Enclosing the natural occupation numbers of HSCa

HSCa lies in the yz plane, with z pointing from S to Ca and H on the +y side. It has S–H = 1.36 Å, S–Ca = 2.56 Å and ∠HSCa = 92°. Ĥ is the Coulomb Hamiltonian of 7 electrons (30 more are frozen) in 8 orbitals: 13a′² 14a′² 4a″² 15a′¹ of Hartree–Fock (ROHF) in cc-pVDZ, and the 4 virtual combinations closest to the ANO-RCC-MB space. Its rounded integrals define a finite-basis problem, not the continuum one. Energies are in mEh, with totals counted from E(ROHF) = −1074.920 Eh. The spin-averaged Fock levels are 13a′ −486 (68% on S), 14a′ −360 (95% on S), 4a″ −331 (96% on S), 15a′ −100 (98% on Ca), 16a′ 52 (99% on Ca), 5a″ 63 (96% on Ca), 17a′ 142 (85% on Ca) and 18a′ 414 (52% on H). Percentages are uncertified weights of orbitals on atoms and, below, of vectors in excitations i → a of the ROHF determinant (only the largest are listed).

ψ is the lowest of 1204 ²A′ states (in Cs), and n₁ ≥ … ≥ n₈ are the eigenvalues of its spin-summed one-electron density matrix. Given sharp floors L under its energy and β under the next level, bound them from the energies E and occupations of trial states φ: configuration interaction truncated by excitation rank. Bounds are rounded outwards. Widths are taken from the printed bounds; other table entries, intermediate steps and diagnostics use unrounded values.

As an exception, sums of occupations come from their rounded bounds. The margin (±) from Weyl's inequality is rounded up.

The second ²A′ level (96% 15a′ → 16a′), rounded down, is β = 73. A verified Cholesky factorization of Ĥ − β plus a rank-one term proves that only ψ lies below it (this step needs the whole matrix, and is not timed below). A converged Temple bound gives L ≈ −15.4481. By Eckart, the angle between φ and ψ has sin²θ ≤ (E − L)/(β − L). Half of any orbital's occupation is a probability, sin²α, and no measurement separates two states by more than their angle, so α moves by at most θ. By min–max this holds for each n_k.

CISD lies 0.20435 above L, so θ ≤ arcsin √(0.20435/88.448) ≈ 0.04809. Its n₅ = 0.0202 has α = 0.1006, so ψ's lies between 2 sin²(0.1006 − θ) and 2 sin²(0.1006 + θ), in [0.005, 0.044]. Its n₃ = 1.9801 has α = 1.4709, so ψ's lies between 2 sin²(1.4709 − θ) and 2 sin²(1.4709 + θ), in [1.956, 1.995]. Weyl's inequality with the trace distance gives only n₅ = 0.0202 ± 0.0962, which does not even prove it positive. The last column divides by the uncertified true n₅ = 0.0204.
φ | dimension | ms to find φ | E − L | θ ≤ | true θ (uncertified) | n₃ of φ | of ψ | n₅ of φ | of ψ | width/n₅
ROHF | 1 | <0.1 | 15.4 | 0.432 | 0.13 | 2 | [1.650, 2] | 0 | [0, 0.350] | 17
CIS | 20 | 0.2 | 15.3 | 0.429 | 0.13 | 1.9996 | [1.632, 2] | 0.0004 | [0, 0.368] | 18
CISD | 148 | 0.8 | 0.204 | 0.0481 | 0.014 | 1.9801 | [1.956, 1.995] | 0.0202 | [0.005, 0.044] | 1.9
CISDT | 504 | 8 | 0.0727 | 0.0287 | 0.0070 | 1.9799 | [1.966, 1.990] | 0.0203 | [0.010, 0.034] | 1.2
CISDTQ | 936 | 53 | 0.00178 | 0.00449 | 0.00093 | 1.9798 | [1.9779, 1.9816] | 0.0204 | [0.0186, 0.0223] | 0.18

With CISDTQ's θ ≤ 0.00449:
occupation | φ's natural orbital | in φ | α | in ψ
n₁ | 100% 4a″ | 1.9952 | 1.5216 | [1.9942, 1.9961]
n₂ | 100% 14a′ | 1.9951 | 1.5210 | [1.9941, 1.9960]
n₃ | 100% 13a′ | 1.9798 | 1.4701 | [1.9779, 1.9816]
n₄ | 100% 15a′ | 0.9977 | 0.7842 | [0.988, 1.007]
n₅ | 99% 18a′ | 0.0204 | 0.1012 | [0.0186, 0.0223]
n₆ | 100% 5a″ | 0.0049 | 0.0496 | [0.0040, 0.0059]
n₇ | 95% 17a′ | 0.0046 | 0.0479 | [0.0037, 0.0055]
n₈ | 96% 16a′ | 0.0024 | 0.0343 | [0.0017, 0.0031]

The weak occupations, from n₅ on, add up to [0.0280, 0.0368], while 7 less the others gives [0.019, 0.046]. Between 0.02 and 1.98, a common rule for choosing active orbitals, lies n₄, and n₃ and n₅ remain undecided. Lowering L by 0.1 would widen n₅ to [0.009, 0.037], by 1 to [0, 0.085] and by 10 to [0, 0.341].

Varying ∠HSCa, with new orbitals, CISDTQ gives:
∠HSCa | E − L | β − L | θ ≤ | n₃ of φ | of ψ | n₅ of φ | of ψ
92° | 0.00178 | 88 | 0.00449 | 1.9798 (13a′) | [1.9779, 1.9816] | 0.0204 (18a′) | [0.0186, 0.0223]
120° | 0.00194 | 91 | 0.00463 | 1.9808 (13a′) | [1.9789, 1.9826] | 0.0194 (18a′) | [0.0176, 0.0213]
140° | 0.00190 | 97 | 0.00442 | 1.9817 (13a′) | [1.9799, 1.9834] | 0.0183 (18a′) | [0.0166, 0.0201]
160° | 0.00177 | 105 | 0.00411 | 1.9824 (13a′) | [1.9808, 1.9840] | 0.0174 (18a′) | [0.0159, 0.0190]